Quantum free energy of a sextic well with a negative quartic term at T = 1/2

With ħ and Boltzmann's constant 1, H = p²/2 + V on the whole line, and V = (1/4)x⁶ − (1/2)x⁴ + x² + (1/2)x. Bound F = −T ln Z, where Z = tr e^(−H/T).

Bounds are rounded outwards (lower ones down, upper ones up), and the gaps between them come from the printed numbers, unless stated otherwise.

Take a Gaussian state centred at −1/6 with variances 1/3 in x and 7/8 in p. By Wick, ⟨x⁶⟩ ≈ 0.6983, ⟨x⁴⟩ ≈ 0.38966 and ⟨x²⟩ ≈ 0.36111, so ⟨H⟩ ≈ 0.43750 + 0.17458 − 0.19483 + 0.36111 − 0.08333 ≈ 0.6950. The variances' product is (n + ½)² = 7/24, and that Bose occupation n gives the entropy S = (n + 1)ln(n + 1) − n ln n ≈ 0.1697. Any state has ⟨H⟩ − TS ≥ F (Gibbs–Bogoliubov), so F ≤ 0.6102.

Oscillator states |n⟩ of frequency 8/5 about −1/5 have ⟨H⟩ ≈ 0.15259n³ + 0.023804n² + 1.4538n + 0.62799, whose lowest values are 0.628, 2.258, 4.852, 9.324, 16.590. By Peierls's inequality their Boltzmann factors sum to at most Z, so all those with n ≤ 39 together give F ≤ 0.6091.

From below, V = (3/4)x² + (1/2)x + P with P = ((1/4)x²)(x² − 1)² ≥ 0. Dropping P lowers every level, and leaves a harmonic well with floor −1/12 at −1/3 and ω² = 3/2. The floor plus T ln(2 sinh(ω/2T)), about −0.083333 + 0.567225, gives F ≥ 0.4838.

Golden–Thompson, tr e^(A+B) ≤ tr e^A e^B, puts F above its classical value: Z ≤ √(T/2π) ∫e^(−V/T). The first factor is 0.28209, and interval arithmetic puts the integral at most 1.582, so F ≥ 0.4034. Keeping ω²(x + 1/3)²/2 with the kinetic energy, for ω = 4/3, Mehler's kernel gives Z ≤ √(ω/(2π sinh(ω/T))) ∫exp((κ(x + 1/3)² − V)/T) with κ = ω²/2 − Tω tanh(ω/2T) ≈ 0.3088. The first factor is 0.17214, and with κ unrounded the integral is at most 1.9378, so F ≥ 0.5489.

Jensen's inequality for paths about their centroid (Feynman–Hibbs) smears V with variance 1/(12T) = 1/6 into (1/4)x⁶ + (1/8)x⁴ + (13/16)x² + (1/2)x + 41/288. The same formula then bounds Z from below, with an integral of at least 1.03764, so F ≤ 0.6143. Binding paths to their centroid with frequency ω = 5/3 (Feynman–Kleinert) cuts the variance to v = (T/ω²)(u coth u − 1) ≈ 0.142196, where u = ω/2T, and adds T ln(sinh u/u) − ω²v/2 ≈ 0.0157. The potential is then about 0.25x⁶ + 0.03324x⁴ + 0.8009x² + 0.5x + 0.1383. Unrounded, it gives an integral of at least 1.0792, so F ≤ 0.5947.

Another split, picked for its gap in a larger basis, is V = (11/4)x² + (1/2)x − 98/27 + P with P = ((1/4)x² + 2/3)(x² − 7/3)². Now keep P, and let Π project on the harmonic well's lowest states. The levels of ΠHΠ bound F from above. Replacing P by the smaller PΠ(ΠPΠ)⁻¹ΠP (Bazley–Fox) bounds it from below, and changes only finitely many harmonic levels, so the rest sum exactly. Gaps are relative to the estimated mean energy above V's minimum, Δ ≈ 0.751.
states | F ≥ | F ≤ | gap/Δ | time
2 | 0.492 | 0.693 | 27% | <0.01 s
4 | 0.5818 | 0.5902 | 1.1% | <0.01 s
6 | 0.5838 | 0.5883 | 0.60% | <0.01 s
8 | 0.58460 | 0.58521 | 0.081% | <0.01 s
12 | 0.584800 | 0.584863 | 0.0084% | <0.01 s
16 | 0.5848161 | 0.5848217 | 0.00075% | <0.01 s
24 | 0.5848172 | 0.5848174 | 2.7×10⁻⁵% | 0.01 s
With 8 states the first levels lie in [0.6100, 0.6105], [2.099, 2.104], [3.92, 3.94], [6.15, 6.20], [8.72, 9.03]. With the first split, 12 states would leave an unrounded gap of 0.10% of Δ.

These are the bounds on F over a range of temperatures, with each simple method's parameters chosen anew.
T | harmonic: F ≥ | classical: F ≥ | Mehler: F ≥ | 24 states | Gaussian: F ≤ | Peierls: F ≤ | Hibbs: F ≤ | Kleinert: F ≤
2 | −1.011 | −0.612 | −0.549 | [−0.508, −0.507] | −0.343 | −0.407 | −0.503 | −0.504
1 | 0.181 | 0.244 | 0.339 | [0.374, 0.375] | 0.435 | 0.423 | 0.385 | 0.381
1/2 | 0.483 | 0.403 | 0.548 | [0.584, 0.585] | 0.611 | 0.610 | 0.615 | 0.595
1/4 | 0.527 | 0.334 | 0.569 | [0.609, 0.610] | 0.629 | 0.628 | 0.746 | 0.624
1/8 | 0.529 | 0.220 | 0.564 | [0.610, 0.611] | 0.629 | 0.628 | 1.488 | 0.628